Sturm sequences for a spin 7/2 with anisotropy in a tilted field

A spin 7/2 has H = D(Sᶻ)² + bSᶻ − 2hSˣ. Enclose the two lowest levels E₀ and E₁ for
  (a) D = 2, b = 1, h = 1
  (b) D = −2, b = −3, h = 1
  (c) D = 3, b = −3, h = 1
  (d) D = 3, b = 1, h = 1

Bounds are rounded outwards (lower ones down, upper ones up), and square roots are rounded up. Percentages come from the rounded numbers as printed, and are rounded up.

(a) In the states with Sᶻ = k − 7/2, for k = 0 to 7, H is tridiagonal, and the squared element from k to k + 1 is cₖ = h²(k + 1)(7 − k). The diagonal is d = (21, 10, 3, 0, 1, 6, 15, 28), and c = (7, 12, 15, 16, 15, 12, 7). With √c ≤ (2.7, 3.5, 3.9, 4, 3.9, 3.5, 2.7), Gershgorin gives E₀ ≥ −7.9. Gaussian elimination writes H − E as a sum of squares, weighted by the pivots q₀ = d₀ − E and qₖ₊₁ = dₖ₊₁ − E − cₖ/qₖ. By Sylvester's law of inertia, as many are negative as there are levels below E. They are exact fractions, shown rounded:
E | pivots (rounded) | levels below E
−5.3 | 26.30, 15.03, 7.50, 3.30, 1.45, 0.97, 7.94, 32.42 | 0
−5.2 | 26.20, 14.93, 7.40, 3.17, 1.16, −1.78, 26.95, 32.94 | 1
−0.1 | 21.10, 9.77, 1.87, −7.91, 3.12, 1.29, 5.83, 26.90 | 1
0 | 21.00, 9.67, 1.76, −8.53, 2.88, 0.78, −0.30, 51.12 | 2
So −5.3 < E₀ < −5.2 and −0.1 < E₁ < 0. E₁ − E₀ is 5.2 to within 2.0%.

(b) The diagonal is d = (−14, −5, 0, 1, −2, −9, −20, −35), and c = (7, 12, 15, 16, 15, 12, 7). With √c ≤ (2.7, 3.5, 3.9, 4, 3.9, 3.5, 2.7), Gershgorin gives E₀ ≥ −37.7.
E | pivots (rounded) | levels below E
−35.5 | 21.50, 30.17, 35.10, 36.07, 33.06, 26.05, 15.04, 0.03 | 0
−35.4 | 21.40, 30.07, 35.00, 35.97, 32.96, 25.94, 14.94, −0.07 | 1
−20.7 | 6.70, 14.66, 19.88, 20.95, 17.94, 10.86, −0.40, 3.00 | 1
−20.6 | 6.60, 14.54, 19.77, 20.84, 17.83, 10.76, −0.52, −0.82 | 2
So −35.5 < E₀ < −35.4 and −20.7 < E₁ < −20.6. E₁ − E₀ is 14.8 to within 0.7%.

(c) The diagonal is d = (47.25, 26.25, 11.25, 2.25, −0.75, 2.25, 11.25, 26.25), and c = (7, 12, 15, 16, 15, 12, 7). With √c ≤ (2.7, 3.5, 3.9, 4, 3.9, 3.5, 2.7), Gershgorin gives E₀ ≥ −8.65.
E | pivots (rounded) | levels below E
−5.4 | 52.65, 31.52, 16.27, 6.73, 2.27, 1.05, 5.19, 30.30 | 0
−5.3 | 52.55, 31.42, 16.17, 6.62, 2.13, 0.52, −6.50, 32.63 | 1
0.8 | 46.45, 25.30, 9.98, −0.05, 296.64, 1.40, 1.88, 21.72 | 1
0.9 | 46.35, 25.20, 9.87, −0.17, 92.93, 1.19, 0.25, −2.21 | 2
So −5.4 < E₀ < −5.3 and 0.8 < E₁ < 0.9. E₁ − E₀ is 6.2 to within 1.7%.

(d) The diagonal is d = (33.25, 16.25, 5.25, 0.25, 1.25, 8.25, 21.25, 40.25), and c = (7, 12, 15, 16, 15, 12, 7). With √c ≤ (2.7, 3.5, 3.9, 4, 3.9, 3.5, 2.7), Gershgorin gives E₀ ≥ −7.65.
E | pivots (rounded) | levels below E
−4.8 | 38.05, 20.87, 9.47, 3.47, 1.43, 2.60, 21.43, 44.72 | 0
−4.7 | 37.95, 20.77, 9.37, 3.35, 1.17, 0.16, −47.12, 45.10 | 1
1.4 | 31.85, 14.63, 3.03, −6.10, 2.47, 0.78, 4.53, 37.31 | 1
1.5 | 31.75, 14.53, 2.92, −6.38, 2.26, 0.11, −92.70, 38.83 | 2
So −4.8 < E₀ < −4.7 and 1.4 < E₁ < 1.5. E₁ − E₀ is 6.2 to within 1.7%.